Stark shift of fluorocyclobutane at 80 kV/cm

Treat fluorocyclobutane (SMILES FC1CCC1), in one puckered conformation, as a rigid rotor with principal axes a, b and c, ignoring nuclear spin and any torsion or inversion (whose tunnelling can average away a component of a real dipole). Its calculated dipole (B3LYP/def2-SVPD) is 1.88 D along the a axis and 0.55 D along the c axis. With no angular momentum about the field, a state is a function of the field's direction n = (x, y, z) in the frame (a, b, c). In GHz, with its rounded rotational constants, a coupling of 0.5034 per D·kV/cm and L = −i n×∇ on the unit sphere,

H = 10.2 L_x² + 4.28 L_y² + 3.4 L_z² − 75.7x − 22.2z.

Bound its lowest eigenvalue E, and how well 80 kV/cm orients the dipole. All claims are about this model, not about experiment.

Bounds, including derived ones and any figure marked "at least", are rounded outwards (lower ones down, upper ones up), and the field term's minimum is rounded down. Gaps and percentages come from the printed bounds.

The field term alone gives E ≥ −78.8881. To use the kinetic energy, take Barta's bound E ≥ min Hψ/ψ with ψ = exp(k·n). The linear part of this local energy is (7.68k_x − 75.7)x + (14.48k_z − 22.2)z, when k_y = 0, and the rest is −10.2(n×k)_x² − 4.28(n×k)_y² − 3.4(n×k)_z². Cancelling the linear part, with k ≈ (9.86, 0, 1.53), proves E ≥ −426, worse than before. The better choice k = (2.71, 0, 0.64) has

Hψ/ψ ≈ −54.887x − 12.933z − 1.753x² + 14.846xz − 29.148y² − 31.433z².

Add 33.22(x² + y² + z² − 1), which is zero, and complete the squares:

31.47(x + 0.2359z − 0.8721)² + 4.072y² + 0.03607(z + 0.2137)² − 57.156.

Done in exact fractions, this gives E ≥ −57.16.

From above, k = (3.05, 0, 0.7) has |⟨n⟩| = coth 2|k| − 1/(2|k|) = 0.8402270, with |k| = 3.129297, and energy (0.8402270/3.129297)(3.84·3.05² + 7.24·0.7² − 75.7·3.05 − 22.2·0.7). Hence E ≤ −55.622.

For a convergent ladder, keep the spherical harmonics up to J, and within the rest replace the field term by its minimum, about −78.8881. That lowers H and leaves only shell J + 1 coupled; higher shells lie above 3.4(J + 2)(J + 3) − 78.8881. At J = 0 the coupled levels solve E = −75.7²/[3(−71.21 − E)] − 22.2²/[3(−64.41 − E)], the rest of shell 1 lies at −65.29, and the bound is the least of all these.

J | lower | Ritz (upper) | gap/|E| | time
0 | −94 | 0 | 169% | 7 ms
1 | −82 | −41 | 74% | 5 ms
2 | −65 | −52 | 23% | 5 ms
3 | −56.4 | −55.2 | 2.2% | 6 ms
4 | −55.700 | −55.640 | 0.11% | 8 ms
5 | −55.6734 | −55.6711 | 0.0041% | 9 ms
6 | −55.672589 | −55.672536 | 9.5×10⁻⁵% | 10 ms
7 | −55.672574 | −55.672573 | 1.8×10⁻⁶% | 10 ms

So the exponentials miss E by 2.7% from below and 0.091% from above, and the ladder passes them at J = 3 and J = 4. Second-order perturbation theory, −(75.7²/7.68 + 22.2²/14.48)/3 = −260, is too low by at least 200. Harmonic libration about the field, with quanta 24.93 and 25.99, gives half their sum less 78.8881, or −53.43, too high by at least 2.2. Taken alone, the dipole along a gives [−53.566, −53.565] and the dipole along c gives [−8.2426, −8.2425]; their sum is too low by at least 6.1.

E is concave in the field, and its slope against the relative field is −√(75.7² + 22.2²)⟨cos⟩, for the angle between dipole and field. At 79.2 and 80.8 kV/cm it is at least −55.01129 and −56.33451, against at most −55.67257 midway. So (−55.01129 + 55.67257)/0.01 ≤ √(75.7² + 22.2²)⟨cos⟩ ≤ (−55.67257 + 56.33451)/0.01, and for fluorocyclobutane ⟨cos⟩ lies in [0.83825, 0.83909]. The last Ritz state has ⟨n⟩ = (0.819, 0, 0.188), uncertified, for a dipole along (0.96, 0, 0.281). The next eigenvalue of this H, 7.68 above E without a field, lies in [−25.53473, −25.53471] by the last row's matrices, which is 30.1378 to 30.1379 above it.

Gaps and ratios use the printed bounds unless stated. Intermediate decimals and uncertified values are each rounded from full precision. The comparisons with E use the table's best bounds, which are tighter than the worked exponentials'.